Effective mass along ∇z from the ground state's density, in a rhombohedral lattice with space group R3̄m

In the infinite continuum, H = −∇² + (∇²√ρ)/√ρ has ground state √ρ, where

ρ = 1 − 0.2 C₁
C₁ = cos(x + z) + cos(y − z) + cos(x − y − z)

The coordinates are the phases of the reciprocal basis vectors, in which ∇² = ∂x² + ∂x∂y + ∂y² + 0.25∂z². For small k along ∇z the lowest band is φ|k|². Bound φ = m/m*, which is also a mean-field condensate's superfluid fraction at this density.

Bounds are rounded outwards (lower ones down, upper ones up). Percentages come from the printed numbers.

For periodic u, the state √ρ exp(iκ(z + u)) has energy κ²J, where J = ⟨ρ|∇(z + u)|²⟩ is a mean over the cell. The best u is exact to order κ², so φ = min J/0.25. Term by term, 0.4 ≤ ρ ≤ 1.6, so φ ≥ 0.4. By Cauchy–Schwarz, any conserved current also gives a lower bound. A uniform one gives φ ≥ 1/⟨1/ρ⟩ ≥ 0.93, and straight streamlines (Leggett) the mean of each line's harmonic mean, φ ≥ 0.93. At fixed z, ρ averages to 1, so no u(z) improves on φ ≤ 1.

Any u has a residual r = ∇·ρ∇(z + u), and correcting it would lower J by exactly ⟨r (−∇·ρ∇)⁻¹ r⟩. Replacing ρ there by its extremes puts the minimum between J − R/0.4 and J − R/1.6, where R = ⟨r (−∇²)⁻¹ r⟩. These three waves are needed, with −∇²f = tf:

wave | t | mean square
f₁ = sin(x + z) − sin(y − z) − sin(x − y − z) | 1.25 | 3/2
f₂ = sin(x − 2z) − sin(y + 2z) − sin(x − y + 2z) | 2 | 3/2
f₃ = sin(2x + 2z) − sin(2y − 2z) − sin(2x − 2y − 2z) | 5 | 3/2

∇z·∇C₁ = −0.25 f₁. So u = 0 has r = 0.05 f₁ and R = 0.05²×(3/2)/1.25 ≈ 0.003000, giving 0.970 ≤ φ ≤ 0.993. Next vary u in f₁.

−∇·(C₁∇f₁) = −f₂ + (5/4) f₃

With coefficient c₁, J = 0.25 − 0.15 c₁ + 1.875 c₁². Near its minimum, u = 0.04 f₁ has J ≈ 0.247000 and
r = −0.008 f₂ + 0.01 f₃.
Then R ≈ 7.80×10⁻⁵ (62% from f₂ and the rest from f₃), so 0.98722 ≤ φ ≤ 0.98781. The best u has the symmetry of ∇z·∇ρ, and all such waves up to a cutoff give:

symmetrized waves in u | J/0.25 ≤ | φ ≥ | φ ≤ | width/(1 − φ) | time
1 with t ≤ 1.25 | 0.98801 | 0.98721 | 0.98781 | 4.9% | 5 ms
3 with t ≤ 2.25 | 0.98781 | 0.98747 | 0.98773 | 2.1% | 0.7 ms
7 with t ≤ 5.25 | 0.9876633 | 0.9876525 | 0.9876606 | 0.066% | 0.7 ms
17 with t ≤ 11.25 | 0.98765844 | 0.98765800 | 0.98765833 | 0.0027% | 0.8 ms

So 1.01249589 ≤ m*/m ≤ 1.01249623. Second order in ρ − 1 gives 1 − 0.003000/0.25, which is provably too high, by about 2.8% of 1 − φ. Along ∇x, φ lies in [0.9751, 0.9752], so that direction is heavier.

Changing the modulation gives:

ρ | second order | certified φ
1 − 0.1 C₁ | 0.9970 | [0.9969, 0.9970]